A donor in a parabolic wire and a transverse magnetic field

The confinement has ω_x = 2 and ω_z = 2, and B = 0.25 lies along z. In effective atomic units and without spin, H = ½(p + A)² + 2x² + 2z² − 1/r, with A = (0, 0.25x, 0). Enclose E, the lowest level with even parity under (x, y) → (−x, −y) and even parity under z → −z, in the 3D continuum.

Bounds, including intermediate ones, are rounded outwards (lower ones down, upper ones up). Gaps and percentages come from the printed numbers.

Expanded, H = H₀ − 1/r with H₀ = ½p² + (65/32)x² + 2z² + 0.25x p_y. Its normal modes have Ω⁴ − 4.0625Ω² = 0, or Ω = 0 and 2.016; Ω = 2 along z. So its spectrum in the sector starts at E₀ ≈ 2.008.

By the diamagnetic inequality, 0.285(p + A)² − 1/r ≥ −0.5/0.57. The rest of H is at least 1.313, so E ≥ 0.435. Giving 0.285p² to the attraction puts its level n = 1 at −0.5/0.57. Then H₀ − 0.285p² has Ω⁴ − 1.746875Ω² = 0, or Ω = 0 and 1.322; Ω = 1.311 along z, so it's at least 1.316. Together, E ≥ 0.438. From above, the trial function e^(−λr) with nℓ, m = 1s, 0 has ⟨H⟩ = 0.5λ² − λ + 4.03125/λ², and λ = 2 gives E ≤ 1.008.

To prove E ≥ ε, show that H − ε has no negative eigenvalue. For a share t of the kinetic energy, write H − ε = [t(p² + λ²)/2 − 1/r] + W. The bracket is diagonal in the Sturmians, which are Coulomb functions with the common exponent λ and ⟨1/r⟩ = 1. Its entries are tλn − 1, with n = radial nodes + ℓ + 1, so only the first few are negative. If W ≥ 0, then W ≥ WP(PWP)⁻¹PW for any projector P (Aronszajn), and with P on a few Sturmians that leaves a finite matrix. For one function φ, with w = ⟨s, Wφ⟩ on each Sturmian s, the determinant changes sign, so that one negative eigenvalue is lifted, if ⟨φ, Wφ⟩ + Σw²/(tλn − 1) < 0. Sturmians left out of a table have w = 0.

Take t = 0.33, λ = 2.5 and ε = 0.61. Then H₀ − 0.165p² has Ω⁴ − 2.721875Ω² = 0, or Ω = 0 and 1.6498; Ω = 1.6371 along z, so it's at least 1.6434. That is at least ε + tλ²/2 = 1.64125, so W ≥ 0. For the single Sturmian φ with nℓ, m = 1s, 0,
  Wφ = [1.675/r − 3.735 + (65/32)x² + 2z² + 0.25x p_y]φ.
The table has each operator's element between s and φ at λ = 1. By scaling, w is their sum with the weights −3.735/2.5 = −1.494, 2.03125/2.5³ = 0.13, 2/2.5³ = 0.128 and 0.25/2.5 = 0.1, plus 1.675 for s = φ.
s (nℓ, m) | overlap | x² | z² | x p_y | w | tλn − 1 | w²/(tλn − 1)
1s, 0 | 1 | 1 | 1 | 0 | 0.4390 | −0.175 | −1.101
2s, 0 | −√2/2 | −3√2/2 | −3√2/2 | 0 | 0.5091 | 0.65 | 0.3987
3s, 0 | 0 | √3 | √3 | 0 | 0.4469 | 1.475 | 0.1354
3d, 2 | 0 | 3/2 | 0 | 1/2 | 0.2450 | 1.475 | 0.04069
3d, 0 | 0 | −√6/2 | √6 | 0 | 0.1543 | 1.475 | 0.01614
3d, −2 | 0 | 3/2 | 0 | −1/2 | 0.1450 | 1.475 | 0.01425
4s, 0 | 0 | −1/2 | −1/2 | 0 | −0.1290 | 2.3 | 0.007235
4d, 2 | 0 | −√6/4 | 0 | 0 | −0.07961 | 2.3 | 0.0028
4d, 0 | 0 | 1/2 | −1 | 0 | −0.06300 | 2.3 | 0.0017
4d, −2 | 0 | −√6/4 | 0 | 0 | −0.07961 | 2.3 | 0.0028
The last column and ⟨φ, Wφ⟩ = 0.4390 add up to −0.042 < 0. That lifts the bracket's only negative entry, so E ≥ 0.61.

A mixture φ = Σ c·s does better, at t = 0.48, λ = 1.8 and ε = 0.65. Then H₀ − 0.24p² has Ω⁴ − 2.1125Ω² = 0, or Ω = 0 and 1.4534; Ω = 1.4422 along z, so it's at least 1.4478. That covers ε + tλ²/2 = 1.4276. With ⟨X⟩ for ⟨s, Xφ⟩ at λ = 1.8,
  w = ⟨s, Wφ⟩ = 0.936·n·c − 2.27⟨1⟩ + 2.03125⟨x²⟩ + 2⟨z²⟩ + 0.25⟨x p_y⟩.
s (nℓ, m) | c | ⟨1⟩ | ⟨x²⟩ | ⟨z²⟩ | ⟨x p_y⟩ | w | tλn − 1 | w²/(tλn − 1)
1s, 0 | 15 | 7.5477 | 1.8445 | 1.8445 | 0 | 4.342 | −0.136 | −138.6
2s, 0 | 2 | −3.6703 | −3.0555 | −3.0555 | 0 | −0.2419 | 0.728 | 0.080
3s, 0 | 0 | −1.3608 | 1.0948 | 1.0948 | 0 | 7.502 | 1.592 | 35.35
3d, 2 | 0 | 0 | 2.039 | 0 | 3.381 | 4.987 | 1.592 | 15.62
3d, 0 | 0 | 0 | −1.665 | 3.330 | 0 | 3.278 | 1.592 | 6.750
3d, −2 | 0 | 0 | 2.0393 | 0 | −3.3810 | 3.297 | 1.592 | 6.828
4s, 0 | 0 | 0 | 0.8964 | 0.8964 | 0 | 3.614 | 2.456 | 5.318
4d, 2 | 0 | 0 | 0.2069 | 0 | 0.9623 | 0.6608 | 2.456 | 0.18
4d, 0 | 0 | 0 | −0.1689 | 0.3379 | 0 | 0.3327 | 2.456 | 0.045
4d, −2 | 0 | 0 | 0.2069 | 0 | −0.9623 | 0.1797 | 2.456 | 0.013
5s, 0 | 0 | 0 | −0.5422 | −0.5422 | 0 | −2.186 | 3.32 | 1.439
5d, 2 | 0 | 0 | −0.5556 | 0 | 0 | −1.129 | 3.32 | 0.38
5d, 0 | 0 | 0 | 0.45366 | −0.90732 | 0 | −0.8931 | 3.32 | 0.24
5d, −2 | 0 | 0 | −0.5556 | 0 | 0 | −1.129 | 3.32 | 0.38
Here Σ cw = 64.65 and the last column sums to −65.98. Their total is negative, so E ≥ 0.65.

Now P takes all Sturmians with n ≤ N. The upper bound is Rayleigh–Ritz's in the same shells, with its own λ, and both are checked in interval arithmetic.
N | functions | λ | t | lower | upper | gap/binding | seconds, given λ
1 | 1 | 2.3 | 0.366 | 0.626 | 1.01 | 0.30 | 0.02
2 | 2 | 3.5 | 0.19 | 0.643 | 0.87 | 0.18 | 0.01
3 | 6 | 2.6 | 0.29 | 0.693 | 0.753 | 0.047 | 0.01
5 | 19 | 3 | 0.23 | 0.7167 | 0.7273 | 0.0083 | 0.01
7 | 44 | 3 | 0.23 | 0.7222 | 0.72395 | 0.0014 | 0.02
10 | 110 | 3 | 0.23 | 0.72334 | 0.723521 | 1.4e-4 | 0.04
14 | 280 | 4 | 0.14 | 0.7234420 | 0.7234538 | 9.2e-6 | 0.2
17 | 489 | 4 | 0.14 | 0.72345014 | 0.72345099 | 6.6e-7 | 0.7
λ and t are only roughly tuned in each row, so a row can do worse than an earlier bound. With E₀ ≈ 2.007782219, the binding energy obeys 1.28433122 ≤ E₀ − E ≤ 1.28433208, and relative gaps use its lower end. The earlier lower bounds fall short of the best upper one by 22% (diamagnetic inequality), 22% (shared kinetic energy), 8.8% (one-function projection) and 5.7% (mixture). For a host like CdTe (mass 0.1, permittivity 10) the energy unit is 27.2 meV, so this level lies about 34.9 meV below E₀ at 5.88 T.

Keeping only the lowest angular momenta, at N = 10 and the same λ, with t searched afresh:
max ℓ | its weight in ψ at N = 17 (uncertified) | lower | upper
0 | 0.9546 | 0.684 | 0.84
2 | 0.0418 | 0.7167 | 0.737
4 | 0.0032 | 0.7221 | 0.7255
6 | 3.4e-4 | 0.72314 | 0.72381

The best Ritz function's moments (uncertified), with the first trial's in brackets, are ⟨1/r⟩ ≈ 1.71 (2.00), ⟨x²⟩ ≈ 0.196 (0.250), ⟨y²⟩ ≈ 0.453 (0.250), ⟨z²⟩ ≈ 0.196 (0.250) and ⟨L_z⟩ ≈ 0.0189 (0).

Varying B:
B | E₀ | binding at least | at most
0.0875 | 2.001 | 1.2812 | 1.2813
0.175 | 2.004 | 1.2825 | 1.2826
0.25 | 2.008 | 1.2843 | 1.2844
0.35 | 2.015 | 1.2876 | 1.2877

The sector's lowest level of H + gz² is concave in g, and its slope is the mean ⟨z²⟩. So the chords between lower bounds at ±g and E ≤ 0.72345099 enclose that mean.
g | lower at g | lower at −g | mean ≥ | ≤
0.6 | 0.83521821 | 0.59767630 | 0.186 | 0.210
0.06 | 0.73516997 | 0.71159319 | 0.1953 | 0.1977
0.006 | 0.72462821 | 0.72227070 | 0.19620 | 0.19672